An undecomino in the magnetic field B = 1.5

■ ■ · · ·
■ ■ ■ ■ ·
■ ■ ■ ■ ■

These unit squares have the origin at the picture's lower left corner. Bound the lowest eigenvalue λ₁ of the continuum (−i∇ − A)², with curl A = B and hard walls.

Bounds, including that on |A|, are rounded outwards (lower ones down, upper ones up). Percentages come from the printed bounds.

The flux is 1.5×11/2π = 2.63 quanta. Take A = B(−0.1x − 0.6y + 0.8, 0.4x + 0.1y − 0.9).

hull corner | A/B | squared
(0, 0) | (0.8, −0.9) | 1.45
(5, 0) | (0.3, 1.1) | 1.3
(5, 1) | (−0.3, 1.2) | 1.53
(4, 2) | (−0.8, 0.9) | 1.45
(2, 3) | (−1.2, 0.2) | 1.48
(0, 3) | (−1, −0.6) | 1.36

So |A| ≤ 1.24B, and by the triangle inequality no √λₙ moves faster than 1.24 per unit of B. If the bound so carried for level n exceeds Ritz value n − 1, Lehmann–Goerisch restores tight lower bounds below n. Each step thus spends at least one level. At B = 0, where Lehmann–Goerisch starts the chain from Liu's bound on a higher level, 2.5316 ≤ λ₁ ≤ 2.5318. Each row carries one bound to the next field, checks it against the Ritz value below it, and encloses λ₁ there.

at the old B | new B | carried bound | Ritz | λ₁
λ₁₇ ≥ 25.43 | 0.04 | (√25.43 − 0.0496)² ≥ 24.93 | λ₁₆ ≤ 24.67 | 2.531 to 2.532
λ₁₆ ≥ 24.53 | 0.12 | (√24.53 − 0.0992)² ≥ 23.55 | λ₁₅ ≤ 23.33 | 2.533 to 2.534
λ₁₅ ≥ 23.20 | 0.16 | (√23.20 − 0.0496)² ≥ 22.72 | λ₁₄ ≤ 22.48 | 2.534 to 2.535
λ₁₄ ≥ 22.31 | 0.34 | (√22.31 − 0.2232)² ≥ 20.25 | λ₁₃ ≤ 20.07 | 2.545 to 2.547
λ₁₃ ≥ 20.03 | 0.39 | (√20.03 − 0.062)² ≥ 19.47 | λ₁₂ ≤ 19.37 | 2.550 to 2.551
λ₁₂ ≥ 19.26 | 0.52 | (√19.26 − 0.1612)² ≥ 17.87 | λ₁₁ ≤ 17.75 | 2.565 to 2.566
λ₁₁ ≥ 17.69 | 0.64 | (√17.69 − 0.1488)² ≥ 16.46 | λ₁₀ ≤ 16.40 | 2.582 to 2.583
λ₁₀ ≥ 16.32 | 0.88 | (√16.32 − 0.2976)² ≥ 14.00 | λ₉ ≤ 13.93 | 2.627 to 2.628
λ₈ ≥ 13.65 | 1.05 | (√13.65 − 0.2108)² ≥ 12.13 | λ₇ ≤ 12.08 | 2.667 to 2.669
λ₇ ≥ 12.04 | 1.2 | (√12.04 − 0.186)² ≥ 10.78 | λ₆ ≤ 10.71 | 2.709 to 2.710
λ₆ ≥ 10.64 | 1.25 | (√10.64 − 0.062)² ≥ 10.23 | λ₅ ≤ 10.10 | 2.724 to 2.725
λ₅ ≥ 10.04 | 1.5 | (√10.04 − 0.31)² ≥ 8.171 | λ₄ ≤ 7.863 | 2.80733 to 2.80757

After 12 steps with 1091 quintic functions (3.8 s), 2.80733 ≤ λ₁ ≤ 2.80757, a width of 0.087% of the magnetic shift, which is about 2.80757 − 2.5316 = 0.27597. Also 4.199 ≤ λ₂ ≤ 4.200 and 6.007 ≤ λ₃ ≤ 6.009. The Landau bound λ₁ ≥ B reaches 53% of λ₁, and the diamagnetic bound, which is the field-free 2.5316, reaches 90%. Uncertified, the field-free state has the position covariance C ≈ [0.495, −0.103; −0.103, 0.245], so its shift B² det C/tr C ≈ 0.336 in the best linear gauge is 1.22 times the true one.